How much charge puts PH¹⁵⁺'s 1sσ level at −112.5?

An electron in ℝ³ has H = −½Δ − λ(15/r_A + 1/r_B) in atomic units, with A and B fixed 0.2 apart. 1sσ is the lowest level with axial angular momentum 0. We enclose the coupling λ at which its energy is −112.5.

Bounds are rounded outwards (lower ones down, upper ones up), and the denominator ⟨P·WP⟩ is rounded down. Gaps come from the printed bounds.

Put ξ = (r_A+r_B)/0.2, η = (r_B−r_A)/0.2 and ψ = e^(−1.5ξ)P(ξ,η). Times 2r_Ar_B, the equation becomes LP = λWP, with W = 3.2ξ + 2.8η ≥ 0.4 and
LP = −(ξ²−1)(P_ξξ − 3P_ξ) − 2ξ(P_ξ − 1.5P) − (1−η²)(P_ηη − 2.25P) + 2ηP_η.
L is symmetric for the weight e^(−3ξ), under which ξ and η are independent, with ⟨ξ⟩ = 4/3, ⟨ξ²⟩ = 17/9, ⟨η²⟩ = 1/3, ⟨η⁴⟩ = 1/5, ⟨η⁶⟩ = 1/7, ⟨η⁸⟩ = 1/9, ⟨η¹⁰⟩ = 1/11 and ⟨η¹²⟩ = 1/13.

λ is the lowest eigenvalue of this problem, and Temple's bound needs a floor ρ under the second. The values of 1/λ are the eigenvalues of the attraction relative to −½Δ + 112.5. For one charge Z they are (1/15)Z times 1 (once), 1/2, 1/3, …, from hydrogen's levels at m = 0. By Weyl's inequality, the sum's second is at most A's second plus B's first. So 1/λ₂ ≤ (1)(1/2) + (1/15)(1), and ρ = 30/17 will do. Adding the two top ones already gives λ ≥ 15/16.

L acts as
L(1) = 2.25 + 3ξ − 2.25η²,
L(η) = 4.25η + 3ξη − 2.25η³,
L(η²) = −2 + 8.25η² + 3ξη² − 2.25η⁴,
L(η³) = −6η + 14.25η³ + 3ξη³ − 2.25η⁵,
L(η⁴) = −12η² + 22.25η⁴ + 3ξη⁴ − 2.25η⁶,
so P = 12 + 17η + 13η² + 7η³ + 2η⁴ has LP = 1 + 36ξ + 30.25η + 51ξη + 56.25η² + 39ξη² + 61.5η³ + 21ξη³ + 15.25η⁴ + 6ξη⁴ − 15.75η⁵ − 4.5η⁶ and WP = 38.4ξ + 33.6η + 54.4ξη + 47.6η² + 41.6ξη² + 36.4η³ + 22.4ξη³ + 19.6η⁴ + 6.4ξη⁴ + 5.6η⁵.
Then ⟨P·LP⟩/⟨P·WP⟩ ≈ 2692.025/2751.991, the mean, is between 0.9782 and 0.97821, so λ ≤ 0.97821. The residual f = LP − 0.98WP is
1 − 1.632ξ − 2.678η − 2.312ξη + 9.602η² − 1.768ξη² + 25.828η³ − 0.952ξη³ − 3.958η⁴ − 0.272ξη⁴ − 21.238η⁵ − 4.5η⁶.
Averaged over η, f² is about 14.428 − 20.865ξ + 8.3270ξ², and its exact coefficients give ⟨f²⟩ ≤ 2.34. The variance is at most ⟨f²/W⟩/⟨P·WP⟩, and W ≥ 0.4 puts that under 2.34/(0.4×2751.991) ≤ 0.00213. Temple's bound, mean − variance/(ρ − mean), is λ ≥ 0.9782 − 0.00213/(30/17 − 0.97821) ≥ 0.9754.

Goerisch's device recovers what W ≥ 0.4 wastes: for any polynomial w, ⟨f²/W⟩ ≤ 2⟨fw⟩ − ⟨Ww²⟩ + ⟨(f−Ww)²⟩/0.4. From 5.85 at w = 0, the best w of degrees (0,1) in ξ and η gives 5.37 (λ ≥ 0.97571), (1,2) gives 3.55 (λ ≥ 0.97655), (1,4) gives 1.03 (λ ≥ 0.97772), (2,6) gives 0.429 (λ ≥ 0.97800) and (4,8) gives 0.409 (λ ≥ 0.97801).

At w = 0, dropping any term but the 12 from 12 + 17η + 13η² + 7η³ + 2η⁴ leaves only λ ≤ 1.16 without 17η, only λ ≤ 1.04 without 13η², [0.679, 0.990] without 7η³ and [0.946, 0.980] without 2η⁴.

Lehmann's method maximizes Temple's bound over all P of given degrees in ξ and η, still with ρ = 30/17. The small w has the same degrees as P, and the large w, which the gap refers to, one more in ξ and two more in η. Each row raises whichever degree turns out to help more.
degrees | λ ≥ (small w) | λ ≥ (large w) | λ ≤ | gap/λ | time
(0,0) | none | 0.414 | 1.290 | 90% | 1 ms
(0,1) | 0.534 | 0.932 | 1.030 | 10% | 2 ms
(0,2) | 0.930 | 0.969 | 0.984 | 1.5% | 3 ms
(0,3) | 0.9714 | 0.9767 | 0.9785 | 0.18% | 4 ms
(0,4) | 0.97687 | 0.97799 | 0.97820 | 0.021% | 6 ms
(0,5) | 0.97724 | 0.97807 | 0.97819 | 0.012% | 7 ms
(1,5) | 0.978089 | 0.978136 | 0.978148 | 0.0012% | 20 ms
(2,5) | 0.9781340 | 0.9781429 | 0.9781464 | 0.00036% | 50 ms
(2,6) | 0.97814155 | 0.97814534 | 0.97814620 | 8.8×10⁻⁵% | 70 ms

By scaling, charges 15 and 1 at the distance 0.2λ have the energy (−112.5)/λ². By the virial theorem, distance times energy falls as they part, so PH¹⁵⁺ at 0.2 has 1sσ below (−112.5)/0.978147 ≤ −115.0.